Free energy of the spin-½ anisotropic XY antiferromagnet in a field on the stacked square–octagon lattice at T = 5

The infinite stacked square–octagon lattice has sites A, B, C and D in each cell (x,y,z). The bonds are A–A(0,0,1), A–B, A–C, A–D(0,−1,0), B–B(0,0,1), B–C(−1,0,0), B–D, C–C(0,0,1), C–D, D–D(0,0,1) and their translates, where a bare letter means cell 0. Each site has Pauli matrices X, Y, Z, and H is the sum of 2 XᵢXⱼ + YᵢYⱼ over bonds and −3 Zᵢ over sites. Bound f = −T ln tr e^(−H/T) per site.

Bounds are rounded outwards (lower ones down, upper ones up). Gaps and their scale Δ come from the printed numbers, and Δ is rounded up.

Cover the lattice with copies of a tile of N sites. The product of their Gibbs states gives Nf ≤ −T ln tr e^(−H_tile/T) + ⟨cut bonds⟩ (Gibbs–Bogoliubov).

The tile 1 = A, 2 = B, 3 = C, 4 = D has these levels.
even number of ↓: the characteristic polynomial has the factor E⁴ − 224E² + 10368, and the levels are −12.596, −8.084, 0 (×4), 8.084, 12.596
odd number of ↓: −6 − 2√10, −6 (×2), 6 − 2√10, −6 + 2√10, 6 (×2), 6 + 2√10
With them unrounded, the trace is e^(2.52) + e^(2.46) + e^(1.62) + 2e^(6/5) + e^(0.06) + … ≈ 42.828, and the cut bonds average zero, so f ≤ −4.6964.

These are the bounds from the most compact tiles found, with times that leave out that search.
N | bonds kept | f ≤ | time
4 | 4 of 10 | −4.6964 | 0.01 s
8 | 12 of 20 | −4.9281 | 0.02 s

Now order the sites by z, then y, then x, then letter. Give each a shield, a few earlier sites, and let h be its bonds to earlier sites plus its field. By strong subadditivity, f is at least the mean over sites of ⟨h⟩ − T[S(site and shield) − S(shield)]. Each term alone is at least −T ln λmax(R), where R is e^(−h/T) traced over the site.
A has the earlier neighbours D(0,−1,0), A(0,0,−1), and R has eigenvalues 2.371, 2.543, 3.104, 3.277. Its shield then grows by C(−1,0,0), C(0,0,−1).
B has the earlier neighbours A, C(−1,0,0), B(0,0,−1), and R has eigenvalues 2.555 (×2), 2.623 (×2), 2.770, 2.934, 4.264, 4.292. Its shield then grows by D(0,0,−1).
C has the earlier neighbours A, C(0,0,−1), and R has eigenvalues 2.371, 2.543, 3.104, 3.277. Its shield then grows by B, B(1,0,−1).
D has the earlier neighbours C, B, D(0,0,−1), and R has eigenvalues 2.555 (×2), 2.623 (×2), 2.770, 2.934, 4.264, 4.292. Its shield then grows by A(0,1,−1).
So −(5/4) ln(3.277 × 4.292 × 3.277 × 4.292) gives f ≥ −6.61. The Markov entropy decomposition instead minimizes that mean over density matrices that agree wherever their images under H's symmetries overlap, with shields grown to k sites. Its gap to the best tiling's f ≤ −4.9281 is given relative to Δ = 2.36, the most that the best lower bound lets f lie below −T ln 2.
k | unknown averages | f ≥ | gap/Δ | time
2 | 96 | −6.1595 | 52% | 0.4 s
3 | 182 | −5.9971 | 45% | 0.4 s
4 | 704 | −5.8248 | 38% | 3 s

These are some uncertified averages in the density matrices that attain those bounds.
average | k = 2 | k = 3 | k = 4
⟨XX⟩ on A, A(0,0,1) | −0.670 | −0.680 | −0.663
⟨YY⟩ on A, A(0,0,1) | −0.087 | −0.088 | −0.103
⟨XX⟩ on A, B | −0.670 | −0.637 | −0.680
⟨YY⟩ on A, B | −0.088 | −0.115 | −0.091
⟨XX⟩ on A, D(0,−1,0) | −0.670 | −0.668 | −0.699
⟨YY⟩ on A, D(0,−1,0) | −0.088 | −0.093 | −0.083
⟨Z⟩ on A | 0.294 | 0.307 | 0.311
⟨XX⟩ on A, C(−1,0,0) | 0.884 | 0.684 | 0.710
⟨XX⟩ on D(0,−1,0), A(0,0,−1) | 0.887 | 0.833 | 0.688

With translations as the only lattice symmetry, k = 3 gives −6.0273. For comparison, the high-temperature series −T ln 2 − (43/4)T⁻¹ + (371/8)T⁻³ is no bound. It is set beside the bounds on f here.
T | k = 3 ≥ | tiles ≤ | series
20 | −14.553 | −14.271 | −14.395
10 | −8.307 | −7.727 | −7.960
5 | −5.998 | −4.928 | −5.245
5/2 | −5.572 | −4.065 | −3.065
5/4 | −5.586 | −3.889 | 14.278